Lower bounds from smaller clusters, for d d K⁻ π⁻

Four point charges move in continuous three-dimensional space, with H = Σ pᵢ²/2mᵢ + Σᵢ<ⱼ qᵢqⱼ/rᵢⱼ and ħ = 1. Particles 1 to 4 are d, d, K⁻, π⁻, with charges +1, +1, −1, −1 and masses 17.75, 17.75, 4.672, 1.321 in muon masses, so that energies are in muonic hartree. Only Coulomb forces act, and nothing decays. E is the bottom of the spectrum, at zero total momentum, with identical particles symmetric in space. Labels such as 13 name groups of particles. Bound E by splitting H.

Bounds are rounded outwards (lower ones down, upper ones up), with the hydrogen molecules' inverse masses and each ν in the sums over pairs rounded down. Gaps, and percentages of them, come from the printed numbers.

If H is split into pieces, E is at least the sum of their ground energies. An attraction −g/r with kinetic energy νk²/2, where the momentum k is conjugate to the separation, has the ground energy −g²/(2ν). An isolated pair has ν = 1/mᵢ + 1/mⱼ:
attracting pairs | g | ν | energy alone
13, 23 | 1 | 1/17.75 + 1/4.672 | −1.849
14, 24 | 1 | 1/17.75 + 1/1.321 | −0.6147

Drop the repulsions (12, 34) and divide each particle's kinetic energy equally among its attractions. Rounded down, the pairs get ν₁₃ = ν₂₃ = 0.1351; ν₁₄ = ν₂₄ = 0.4066, so E ≥ −½[2 × 1/0.1351 + 2 × 1/0.4066] ≥ −9.8614. Better, particle 1 gives all to 13; 2 gives all to 23; 3 gives 0.5 to 13 and 0.5 to 23; 4 gives 0.5 to 14 and 0.5 to 24. Then ν₁₃ = ν₂₃ = 0.1633; ν₁₄ = ν₂₄ = 0.3785, and E ≥ −½[2 × 1/0.1633 + 2 × 1/0.3785] ≥ −8.7658.

At zero total momentum p₁ can be eliminated, and any combination Σcₙpₙ with cⱼ − cᵢ = 1 (and c₁ = 0) is conjugate to the separation of i and j. A semidefinite program picks
k₁₃ = 0.49p₂ + p₃ + 0.3p₄, ν₁₃ = 0.21
k₁₄ = 0.11p₂ + 0.07p₃ + p₄, ν₁₄ = 0.437
k₂₃ = −0.49p₂ + 0.51p₃ − 0.19p₄, ν₂₃ = 0.21
k₂₄ = −0.11p₂ − 0.04p₃ + 0.89p₄, ν₂₄ = 0.437
To three decimals, Σνk² is 0.111p₂² + 0.267p₃² + 0.81p₄² + 0.111p₂·p₃ + 0.111p₂·p₄ + 0.115p₃·p₄, and twice the kinetic energy is 0.113p₂² + 0.27p₃² + 0.813p₄² + 0.113p₂·p₃ + 0.113p₂·p₄ + 0.113p₃·p₄. Unrounded, the latter minus the former is positive semidefinite. So E ≥ −½[2 × 1/0.21 + 2 × 1/0.437] ≥ −7.0503.

A triple can also keep part of a repulsion. Each takes a positive part of the kinetic form, which fixes its three ν (rounded here, with their shares of the isolated values; the rest of each is spent in triples that lack that pair). Its energy is at least inf (hφ)/φ for its Hamiltonian h and any φ > 0 (Barta). Here log φ is a polynomial of 255 terms in compactified distances, and Bernstein expansions verify the infimum. With optimized shares:
134 (and likewise 234): potential −0.31/r₁₃ − 0.62/r₁₄ + 0.5/r₃₄, with ν₁₃ = 0.08162 (30%), ν₁₄ = 0.29840 (37%), ν₃₄ = 0.15589 (16%). Its pair 14 alone would have −0.6441, and the triple is above −0.64895.
123: potential −0.69/r₁₃ − 0.69/r₂₃ + 0.82/r₁₂, with ν₁₃ = 0.1829 (68%), ν₂₃ = 0.1829 (68%), ν₁₂ = 0.0072 (6.4%). Its pair 13 alone would have −1.302, and the triple is above −1.30960.
124: potential −0.38/r₁₄ − 0.38/r₂₄ + 0.18/r₁₂, with ν₁₄ = 0.3623 (45%), ν₂₄ = 0.3623 (45%), ν₁₂ < 0.0001. Its pair 14 alone would have −0.1993, and the triple is above −0.39046.
So E ≥ −2 × 0.64895 − 1.30960 − 0.39046 ≥ −2.9980.

Alternatively, keep all six forces. At each distance R of its nuclei, a hydrogen molecule's electrons lie above the clamped curve W(R), which includes 1/R and is bounded below separately. Let −ε(s) be the resulting lower bound on the nuclear motion sk²/2 + W, so that ε(0) = 1.1746. Let 3 and 4 play the molecule's electrons, with an inverse mass of at least a = 0.214, and keep only the relative motion of 1 and 2, whose inverse masses, rounded down, add up to ν = 0.11266. Scaling gives s = ν/a ≥ 0.52, and E ≥ −ε/a = −1.0177/0.214 ≥ −4.7557. Better, give a share θ of the whole potential to this molecule, with a = 0.214, and the rest to a second, of opposite charges, in which 1 and 2 play the electrons, with inverse mass b = 0.05205. What is left lets the nuclei vibrate with s = (0.11266 − 2b)/a ≥ 0.04 and (0.971 − 2a)/b ≥ 10. So E ≥ −1.1181θ²/a − 1.0118(1 − θ)²/b, whose maximum, near θ = 0.788, is at least −4.1180. The value ε = 1.0118 isn't set by the well, but is all that is proved about W beyond R = 170.

From above, 200 correlated Gaussians give E ≤ −2.6153, in ball arithmetic. Relative to that energy:
pieces | E ≥ | gap | seconds
pairs, equal shares | −9.8614 | 277% | –
pairs, tuned shares | −8.7658 | 235% | –
pairs, mixed momenta | −7.0503 | 170% | 0.02
triples | −2.9980 | 15% | 80
one hydrogen molecule | −4.7557 | 82% | –
two hydrogen molecules | −4.1180 | 57% | –
Thus −2.9980 ≤ E ≤ −2.6153, from the row for triples. Triples close 91% of the gap that pairs leave.

The rest is uncertified. The triples' own trial energies add up to −2.9700, so up to about 7.3% of their gap comes from bounding them, and the rest from the splitting. With the repulsions dropped, the best triples would give about −6.75. In the Gaussian state the repulsion is 1.40 (12) and 0.945 (34), or 53% of the pairs' gap of 4.4350. Each triple's mean in that state exceeds its bound. The last column is the loss, relative to |E|, of the best splitting without that triple and its copies.
triple | mean | excess, over all copies | loss without it
134 (×2) | −0.52588 | 0.24614 | 36%
123 | −1.25452 | 0.05508 | 70%
124 | −0.30905 | 0.08141 | 8.5%

The relaxations' optimal ⟨1/r⟩, beside the Gaussian state's:
pairs | coupling | pairs' optimum | triples' optimum | Gaussians
12 | +1 | dropped | 1.0 | 1.40
13, 23 | −1 | 4.76 | 2.5 | 2.67
14, 24 | −1 | 2.29 | 1.2 | 1.11
34 | +1 | dropped | 0.51 | 0.945